A sum of squares for two coupled anharmonic coordinates

(a) A particle in two dimensions has H = −∇² + V with V = x⁴/4 + y⁴ + x²y + 9y² (ħ²/2m = 1). E₀ is its lowest energy. Enclose E₀ between a sum of squares and a Gaussian.
(b) As in (a), with V = x⁴/2 + y⁴ + x²y + 9y².
(c) As in (a), with V = x⁴ + y⁴ + x²y + 9y².

Bounds are rounded outwards (lower ones down, upper ones up). Gaps and percentages come from the rounded numbers as printed.

(a) For any real vector field W, H = ΣAᵢ†Aᵢ + U with Aᵢ = ∂ᵢ + Wᵢ and U = V + div W − |W|². So E₀ ≥ min U.

W = (x/2, y/2) has div W = 1 and |W|² = x²/4 + y²/4, so
  U = x⁴/4 + y⁴ + x²y − x²/4 + 35y²/4 + 1
    = (1/4)(x² + 2y − 1/2)² + (y² − 1/8)² + 8(y + 1/32)² + 117/128
and E₀ ≥ 117/128 > 0.914.

W = (x/2, 11y/4) has div W = 13/4 and |W|² = x²/4 + 121y²/16, so
  U = x⁴/4 + y⁴ + x²y − x²/4 + 23y²/16 + 13/4
    = (1/4)(x² + 2y − 1/2)² + (y² − 9/32)² + (y + 1/4)² + 3119/1024
and E₀ ≥ 3119/1024 > 3.045.

W = (3x/5, 29y/10 + 1/8) has div W = 7/2 and |W|² = 9x²/25 + 841y²/100 + 29y/40 + 1/64, so
  U = x⁴/4 + y⁴ + x²y − 9x²/25 + 59y²/100 − 29y/40 + 223/64
    = (1/4)(x² − 2y²/15 + 29y/15 − 11/15)² + (224/225)(y² + 29y/448 − 59/256)² + (1/15)(xy + x/4)² + x²/400 + (55/896)(y + 609/5500)² + 453241/137500
and E₀ ≥ 453241/137500 > 3.296.

Upper bound. Let ψ² be Gaussian with variances (α, β) and mean (0, y₀), so that its kinetic energy is 1/(4α) + 1/(4β). Here ⟨V⟩ = 3α²/4 + y₀⁴ + 6y₀²β + 3β² + y₀α + 9y₀² + 9β. With α = 1/2, β = 1/6 and y₀ = 0, E₀ ≤ (1/2 + 3/2) + (3/16 + 1/12 + 3/2) = 181/48 < 3.771.

So 3.296 ≤ E₀ ≤ 3.771, a gap of 13% of the zero-point energy. Numerically (uncertified) E₀ ≈ 3.7292. On the same scale the lower bounds 0.914, 3.045 and 3.296 miss it by 75%, 18% and 12%, and the upper by 1.1%.

(b) W = (x, y) has div W = 2 and |W|² = x² + y², so
  U = x⁴/2 + y⁴ + x²y − x² + 8y² + 2
    = (1/2)(x² − y² + y − 1)² + (1/2)(y² + y)² + x²y² + 6(y + 1/12)² + 35/24
and E₀ ≥ 35/24 > 1.45.

W = (3x/5, 14y/5) has div W = 17/5 and |W|² = 9x²/25 + 196y²/25, so
  U = x⁴/2 + y⁴ + x²y − 9x²/25 + 29y²/25 + 17/5
    = (1/2)(x² + y − 9/25)² + (y² + 2/25)² + (1/2)(y + 9/25)² + 408/125
and E₀ ≥ 408/125 > 3.26.

W = (4x/5, 3y + 1/10) has div W = 19/5 and |W|² = 16x²/25 + 9y² + 3y/5 + 1/100, so
  U = x⁴/2 + y⁴ + x²y − 16x²/25 − 3y/5 + 379/100
    = (1/2)(x² + y − 16/25)² + (y² − 3/10)² + (1/10)(y + 1/5)² + 2182/625
and E₀ ≥ 2182/625 > 3.49.

Upper bound. Here ⟨V⟩ = 3α²/2 + y₀⁴ + 6y₀²β + 3β² + y₀α + 9y₀² + 9β. With α = 1/2, β = 1/6 and y₀ = 0, E₀ ≤ (1/2 + 3/2) + (3/8 + 1/12 + 3/2) = 95/24 < 3.96.

So 3.49 ≤ E₀ ≤ 3.96, a gap of 12% of the zero-point energy. Numerically (uncertified) E₀ ≈ 3.910. On the same scale the lower bounds 1.45, 3.26 and 3.49 miss it by 63%, 17% and 11%, and the upper by 1.3%.

(c) W = (x, y) has div W = 2 and |W|² = x² + y², so
  U = x⁴ + y⁴ + x²y − x² + 8y² + 2
    = (x² − y²/2 + y/2 − 1/2)² + (3/4)(y² + y/3 + 1/3)² + x²y² + (20/3)(y + 1/40)² + 133/80
and E₀ ≥ 133/80 > 1.66.

W = (2x/3, 3y) has div W = 11/3 and |W|² = 4x²/9 + 9y², so
  U = x⁴ + y⁴ + x²y − 4x²/9 + 11/3
    = (x² − y²/3 + y/4 − 11/36)² + (8/9)(y² + 3y/32 − 29/96)² + (2/3)(xy + 3x/8)² + 7x²/96 + (101/384)(y + 39/101)² + 1395/404
and E₀ ≥ 1395/404 > 3.45.

W = (x, 3y + 1/12) has div W = 4 and |W|² = x² + 9y² + y/2 + 1/144, so
  U = x⁴ + y⁴ + x²y − x² − y/2 + 575/144
    = (x² + y/2 − 1/2)² + (y² − 1/8)² + 2147/576
and E₀ ≥ 2147/576 > 3.72.

Upper bound. Here ⟨V⟩ = 3α² + y₀⁴ + 6y₀²β + 3β² + y₀α + 9y₀² + 9β. With α = 1/3, β = 1/6 and y₀ = 0, E₀ ≤ (3/4 + 3/2) + (1/3 + 1/12 + 3/2) = 25/6 < 4.17.

So 3.72 ≤ E₀ ≤ 4.17, a gap of 11% of the zero-point energy. Numerically (uncertified) E₀ ≈ 4.133. On the same scale the lower bounds 1.66, 3.45 and 3.72 miss it by 60%, 17% and 10%, and the upper by 0.90%.